A lower bound from overlapping impurity models for octadecanonaene in the Hubbard model

The molecule is C₁₈H₂₀, with the SMILES C=CC=CC=CC=CC=CC=CC=CC=CC=C. Its 18 carbons, numbered in that order, have one π orbital each, and the 17 bonds are 1–2–…–18. The Hamiltonian is H = −Σ tᵢⱼhᵢⱼ + U Σ nᵢ↑nᵢ↓, where hᵢⱼ = Σσ (c†ᵢσ cⱼσ + h.c.) hops along a bond. The hopping tᵢⱼ is 0.9 on 2–3, 4–5, 6–7, 8–9, 10–11, 12–13, 14–15 and 16–17, and 1.1 on the other bonds, with U = 3.

We bound E₀, the lowest energy of this finite lattice model with 18 π electrons, by writing H as small impurity models plus free electrons.

Bounds are rounded outwards (lower ones down, upper ones up). Gaps and their percentages come from the printed numbers.

The Hückel levels are ±1.973, ±1.894, ±1.764, ±1.588, ±1.371, ±1.119, ±0.844, ±0.561 and ±0.310, so 18 free electrons close a shell below a gap of 0.620. The best determinant found, which breaks spin symmetry with |n↑ − n↓| up to 0.72, gives −10.445 and a matrix-product state of bond dimension 320 gives E₀ ≤ −12.627. The difference, 2.182, serves as the correlation energy.

Let P be the spin-summed density matrix of free electrons at a temperature τ. For τ = 1, the best of seven tried for single atoms, the chemical potential is 0.00 and the occupations, each rounded from its full value, are 1.76, 1.74, 1.71, 1.66, 1.59, 1.51, 1.40, 1.27, 1.15, 0.85, 0.73, 0.60, 0.49, 0.41, 0.34, 0.29, 0.26 and 0.24. In P, atom i is tied to just one other orbital, its bath fᵢ ∝ Σ Pᵢⱼcⱼ over j ≠ i. Since 3n↑n↓ = 1.5(n − 1)² + 1.5(n − 1), we take from H, for each atom, the two-orbital piece 1.5(nᵢ − 1)² − vΣσ(c†ᵢσfᵢσ + h.c.), with fᵢ normalized. What remains has no interaction, and the lowest energies of all the parts add up to a lower bound, although the fᵢ overlap. A piece's lowest energy is 0.75 − √(0.5625 + 4v²). Below, fᵢ is row i of 100P, rounded and without its smallest entries, for the first of the equivalent atoms; v is tuned; and the slack is the piece's mean in the symmetry-averaged trial state less its bound.

atoms | fᵢ ∝ | v | energy ≥ | slack
1, 18 | 48c₂ − 3c₄ | 0.46 | −0.4370 | 0.041
2, 17 | 48c₁ + 36c₃ − 2c₅ | 0.72 | −0.8737 | 0.081
3, 16 | 45c₄ + 36c₂ − 3c₆ | 0.56 | −0.5980 | 0.106
4, 15 | 45c₃ + 36c₅ − 3c₁ − 2c₇ | 0.64 | −0.7336 | 0.105
5, 14 | 45c₆ + 36c₄ − 3c₈ − 2c₂ | 0.59 | −0.6482 | 0.106
6, 13 | 45c₅ + 36c₇ − 3c₃ − 2c₉ | 0.63 | −0.7164 | 0.108
7, 12 | 45c₈ + 36c₆ − 3c₁₀ − 2c₄ | 0.6 | −0.6651 | 0.106
8, 11 | 45c₇ + 36c₉ − 3c₅ − 2c₁₁ | 0.62 | −0.6992 | 0.108
9, 10 | 45c₁₀ + 36c₈ − 3c₁₂ − 2c₆ | 0.61 | −0.6821 | 0.107

The 18 pieces add up to at least −12.1066. H's one-body matrix less theirs has eigenvalues e = ±0.372, ±0.326, ±0.256, ±0.175, ±0.099, ±0.042, ±0.010, ±0.004 and ±0.001, and the remainder is Σ e(n − 1) over those orbitals. With 18 electrons Σ e(n − 1) is at least −2.571, so E₀ ≥ −2.571 − 12.1066 = −14.6776. The 18 pieces' slacks add up to 1.736, which is 85% of the 2.0506 between this and the upper bound. The pieces take so much hopping that the gap at the Fermi level shrinks from 0.620 to almost nothing in the remainder.

With P unrounded, τ sets how far the baths reach. A piece can also be a bond with its baths (orthogonalized to it and each other), any one-body terms and tuned shares of U. Each bound is found and verified in about 0.1 s for atoms and 0.6 s for bonds, and gaps are shares of the correlation energy.

τ | neighbours' share of Σ Pᵢⱼ², i ≠ j | E₀ ≥ from 18 atoms | gap | E₀ ≥ from 17 bonds | gap
0.1 | 88% | −16.715 | 187% | −14.313 | 77%
0.2 | 91% | −16.097 | 159% | −14.098 | 67%
0.3 | 94% | −15.524 | 133% | −13.888 | 58%
0.5 | 97% | −14.892 | 104% | −13.469 | 39%
0.7 | 99% | −14.698 | 95% | −13.162 | 25%
1 | 99.6% | −14.672 | 94% | −13.126 | 23%
2 | >99.9% | −14.783 | 99% | −13.347 | 33%

At τ = 1, the 16 connected triples with their baths (up to six orbitals, 16 s) give E₀ ≥ −12.863, a gap of 11%. Without baths, the bounds and gaps are −22.850 (469%) for atoms, −18.866 (286%) for bonds, −14.366 (80%) for triples and −13.369 (34%) for connected sets of four. At best, −12.863 ≤ E₀ ≤ −12.627. At other U, the best of those temperatures give:

U | best determinant | E₀ ≤ | τ | E₀ ≥ from atoms | gap | τ | E₀ ≥ from bonds | gap
0.5 | −20.599 | −20.689 | 0.2 | −20.941 | 280% | 0.1 | −20.748 | 66%
1 | −18.349 | −18.712 | 0.3 | −19.404 | 191% | 0.1 | −18.911 | 55%
2 | −13.887 | −15.310 | 0.5 | −16.837 | 107% | 0.7 | −15.712 | 28%
4 | −8.197 | −10.571 | 2 | −12.768 | 93% | 1 | −11.031 | 19%
8 | −4.281 | −6.106 | 2 | −8.033 | 106% | 2 | −6.438 | 18%